Concavity in a coupling for Rydberg atoms with blockade on a ring of seven sites

The bonds ⟨ij⟩ are 1–2, 1–7, 2–3, 3–4, 4–5, 5–6, 6–7. Each atom is 0 or 1 (excited, at energy δ), and bonded atoms are never both excited. Each allowed flip has amplitude −g. Bound the lowest eigenvalue E(δ) over the whole range given, and at its midpoint the ground-state mean O of dH/dδ, which is the number of excited sites.
  (a) g = 1; −5 ≤ δ ≤ −1
  (b) g = 1; −6 ≤ δ ≤ −2
  (c) g = 1; −5 ≤ δ ≤ −3
  (d) g = 2; −2 ≤ δ ≤ 0

Bounds are rounded outwards (lower ones down, upper ones up). Percentages come from the rounded numbers as printed.

(a) No off-diagonal element is positive, so by Perron–Frobenius some ground state is nonnegative and has every symmetry. Up to the site permutations (1 2 3 4 5 6 7) and (1 2)(3 7)(4 6), the amplitudes (with their weights) are ψ₁ on 0000000 (1), ψ₂ on 1000000 (7), ψ₃ on 1010000 (7), ψ₄ on 1001000 (7), ψ₅ on 1010100 (7). The weight w counts the configurations that share an amplitude. H is symmetric for the squared norm Σ wψ², and ⟨H⟩ = Σ wψ(Hψ)/Σ wψ². On the amplitudes, H acts as
  (Hψ)₁ = −7ψ₂
  (Hψ)₂ = −ψ₁ + δψ₂ − 2ψ₃ − 2ψ₄
  (Hψ)₃ = −2ψ₂ + 2δψ₃ − 2ψ₅
  (Hψ)₄ = −2ψ₂ + 2δψ₄ − ψ₅
  (Hψ)₅ = −2ψ₃ − ψ₄ + 3δψ₅

For any positive ψ, the lowest level is a weighted average of the entry-by-entry ratios Hψ/ψ, as the overlap of ψ with that nonnegative ground state shows. So the least ratio is a lower bound (Barta). Barta's bound at the two ends:
  at δ = −5, ψ = (3, 6, 20, 11, 53) gives Hψ = (−42, −95, −318, −175, −846) and E ≥ −846/53 ≥ −15.97
  at δ = −1, ψ = (33, 27, 28, 21, 27) gives Hψ = (−189, −158, −164, −123, −158) and E ≥ −41/7 ≥ −5.86
A minimum of linear functions is concave, so in between E lies above the chord through these bounds: E ≥ −3.3325 + 2.5275δ.

The trial state (3, 4, 8, 5, 14) gives
  E ≤ [−84 − 812 − 2016 − 770 − 2058 + (112 + 896 + 350 + 4116)δ]/(9 + 112 + 448 + 175 + 1372) = (−5740 + 5474δ)/2116,
so −10.915 ≤ E(−3) ≤ −10.47. The midpoint's ground state is a trial state at both ends, so E(midpoint ± s) ≤ E(midpoint) ± sO. Thus (−5.86 + 10.47)/2 ≤ O ≤ (−10.47 + 15.97)/2, or 2.305 ≤ O ≤ 2.750. Numerically (uncertified) E(−3) ≈ −10.475 and O ≈ 2.607, so the range is 17% of |O|.

(b) Now
  (Hψ)₁ = −7ψ₂
  (Hψ)₂ = −ψ₁ + δψ₂ − 2ψ₃ − 2ψ₄
  (Hψ)₃ = −2ψ₂ + 2δψ₃ − 2ψ₅
  (Hψ)₄ = −2ψ₂ + 2δψ₄ − ψ₅
  (Hψ)₅ = −2ψ₃ − ψ₄ + 3δψ₅

Barta's bound at the two ends:
  at δ = −6, ψ = (2, 5, 18, 10, 56) gives Hψ = (−35, −88, −338, −186, −1054) and E ≥ −527/28 ≥ −18.83
  at δ = −2, ψ = (2, 2, 3, 2, 4) gives Hψ = (−14, −16, −24, −16, −32) and E ≥ −8
The chord gives E ≥ −2.585 + 2.7075δ.

The trial state (1, 2, 5, 3, 11) gives
  E ≤ [−14 − 238 − 910 − 315 − 1001 + (28 + 350 + 126 + 2541)δ]/(1 + 28 + 175 + 63 + 847) = (−2478 + 3045δ)/1114,
so −13.415 ≤ E(−4) ≤ −13.15. The ends then give (−8 + 13.15)/2 ≤ O ≤ (−13.15 + 18.83)/2, or 2.575 ≤ O ≤ 2.840. Numerically E(−4) ≈ −13.160 and O ≈ 2.748, so the range is 9.6% of |O|.

(c) Now
  (Hψ)₁ = −7ψ₂
  (Hψ)₂ = −ψ₁ + δψ₂ − 2ψ₃ − 2ψ₄
  (Hψ)₃ = −2ψ₂ + 2δψ₃ − 2ψ₅
  (Hψ)₄ = −2ψ₂ + 2δψ₄ − ψ₅
  (Hψ)₅ = −2ψ₃ − ψ₄ + 3δψ₅

Barta's bound at the two ends:
  at δ = −5, ψ = (3, 6, 20, 11, 53) gives Hψ = (−42, −95, −318, −175, −846) and E ≥ −846/53 ≥ −15.97
  at δ = −3, ψ = (10, 14, 29, 18, 51) gives Hψ = (−98, −146, −304, −187, −535) and E ≥ −535/51 ≥ −10.50
The chord gives E ≥ −2.295 + 2.735δ.

The trial state (1, 2, 5, 3, 11) gives
  E ≤ [−14 − 238 − 910 − 315 − 1001 + (28 + 350 + 126 + 2541)δ]/(1 + 28 + 175 + 63 + 847) = (−2478 + 3045δ)/1114,
so −13.235 ≤ E(−4) ≤ −13.15. The ends then give (−10.5 + 13.15) ≤ O ≤ (−13.15 + 15.97), or 2.650 ≤ O ≤ 2.820. Numerically E(−4) ≈ −13.160 and O ≈ 2.748, so the range is 6.2% of |O|.

(d) Now
  (Hψ)₁ = −14ψ₂
  (Hψ)₂ = −2ψ₁ + δψ₂ − 4ψ₃ − 4ψ₄
  (Hψ)₃ = −4ψ₂ + 2δψ₃ − 4ψ₅
  (Hψ)₄ = −4ψ₂ + 2δψ₄ − 2ψ₅
  (Hψ)₅ = −4ψ₃ − 2ψ₄ + 3δψ₅

Barta's bound at the two ends:
  at δ = −2, ψ = (33, 27, 28, 21, 27) gives Hψ = (−378, −316, −328, −246, −316) and E ≥ −82/7 ≥ −11.72
  at δ = 0, ψ = (60, 36, 25, 21, 17) gives Hψ = (−504, −304, −212, −178, −142) and E ≥ −8.48
The chord gives E ≥ −8.48 + 1.62δ.

The trial state (8, 6, 5, 4, 4) gives
  E ≤ [−672 − 2184 − 1400 − 896 − 784 + (252 + 350 + 224 + 336)δ]/(64 + 252 + 175 + 112 + 112) = (−5936 + 1162δ)/715,
so −10.100 ≤ E(−1) ≤ −9.92. The ends then give (−8.48 + 9.92) ≤ O ≤ (−9.92 + 11.72), or 1.440 ≤ O ≤ 1.800. Numerically E(−1) ≈ −9.931 and O ≈ 1.627, so the range is 22% of |O|.